Bound states of a waveguide link with two leads

· · · ← A →
· · · · B ·
C D E F G H
· I · · J ·
K L · · · ·

The lettered columns are 2, 3, 2, 3, 2 and 3 wide, and the rows, from the top, 3, 3, 2, 2 and 2 high. Each arrow continues its row or column to infinity. With hard walls, bound the eigenvalues λₙ of −∇² below the continuum.

Bounds are rounded outwards (lower ones down, upper ones up). Gaps and binding energies come from the printed numbers.

The leads are 3 wide, so the continuum's edge is π²/9 = 1.096623. Hersch's method gives each shared border its own number p, and adds p∫ψ² over that border to the energy on one side and −p∫ψ² on the other, which changes nothing in total. Each piece then separates into intervals with these Robin coefficients at their ends (∞ at walls), and λ₁ is at least the lowest piece's level. The table gives each interval's two coefficients and its ground state, with rounded constants and coordinates measured within the piece, and adds up the exact levels, each rounded down.

piece | x ends: ground state | y ends: ground state | level ≥
A | (0.31, 0.31): cos(0.530x − 0.53) | (1.2, ∞): sin(0.843(3−y)) | 0.280 + 0.710 = 0.990
B | (∞, ∞): sin(πx/2) | (0.2, −1.2): cosh(1.20y + 0.17) | 2.467 − 1.444 = 1.023
C | (∞, −1.2): sinh(1.18x) | (∞, ∞): sin(πy/2) | −1.390 + 2.467 = 1.077
D | (1.2, −0.1): sin(0.336x + 0.27) | (0.3, ∞): sin(0.940(2−y)) | 0.113 + 0.883 = 0.996
E | (0.1, −1.2): cosh(1.22x + 0.082) | (∞, ∞): sin(πy/2) | −1.479 + 2.467 = 0.988
F | (1.2, −1.2): exp(1.2x) | (∞, ∞): sin(πy/2) | −1.440 + 2.467 = 1.027
G | (1.2, 1.2): cos(0.918x − 0.92) | (1.2, −0.2): sin(0.392y + 0.32) | 0.842 + 0.153 = 0.995
H | (−1.2, ∞): sinh(1.20(3−x)) | (∞, ∞): sin(πy/2) | −1.436 + 2.467 = 1.031
I | (∞, ∞): sin(πx/3) | (0.3, −0.3): exp(0.3y) | 1.096 − 0.090 = 1.006
J | (∞, ∞): sin(πx/2) | (∞, −1.2): sinh(1.18y) | 2.467 − 1.390 = 1.077
K | (∞, −1.2): sinh(1.18x) | (∞, ∞): sin(πy/2) | −1.390 + 2.467 = 1.077
L | (1.2, ∞): sin(0.843(3−x)) | (∞, −0.3): sin(0.526y) | 0.710 + 0.277 = 0.987

The leads at A, with p = −0.31, have π²/9 − 0.31² ≥ 1.000. So λ₁ ≥ 0.987.

Cutting off a lead 1.5 widths down with a Robin wall of coefficient κ leaves a tail that costs at least its threshold minus κ². So λₙ is at least the smaller of that and the cut region's n-th level, which finite elements bound by Lehmann–Goerisch. The same functions, with tails that decay at the rate κ, give upper bounds. Binding is the edge minus the upper bound.

n | κ | lower | upper | binding/edge | gap/binding
1 | 0.2304 | 1.04346 | 1.04350 | 4.84% | 0.075%

Neumann cuts at the arrows' tails leave level 2 at or above 1.220, so exactly one level lies below the edge. The maps give the trial probabilities in percent (uncertified).

n = 1, with 63% in the leads:
 ·  ·  ·  · 36  ·
 ·  ·  ·  ·  1  ·
<1 <1 <1 <1 <1 <1
 · <1  ·  · <1  ·
<1 <1  ·  ·  ·  ·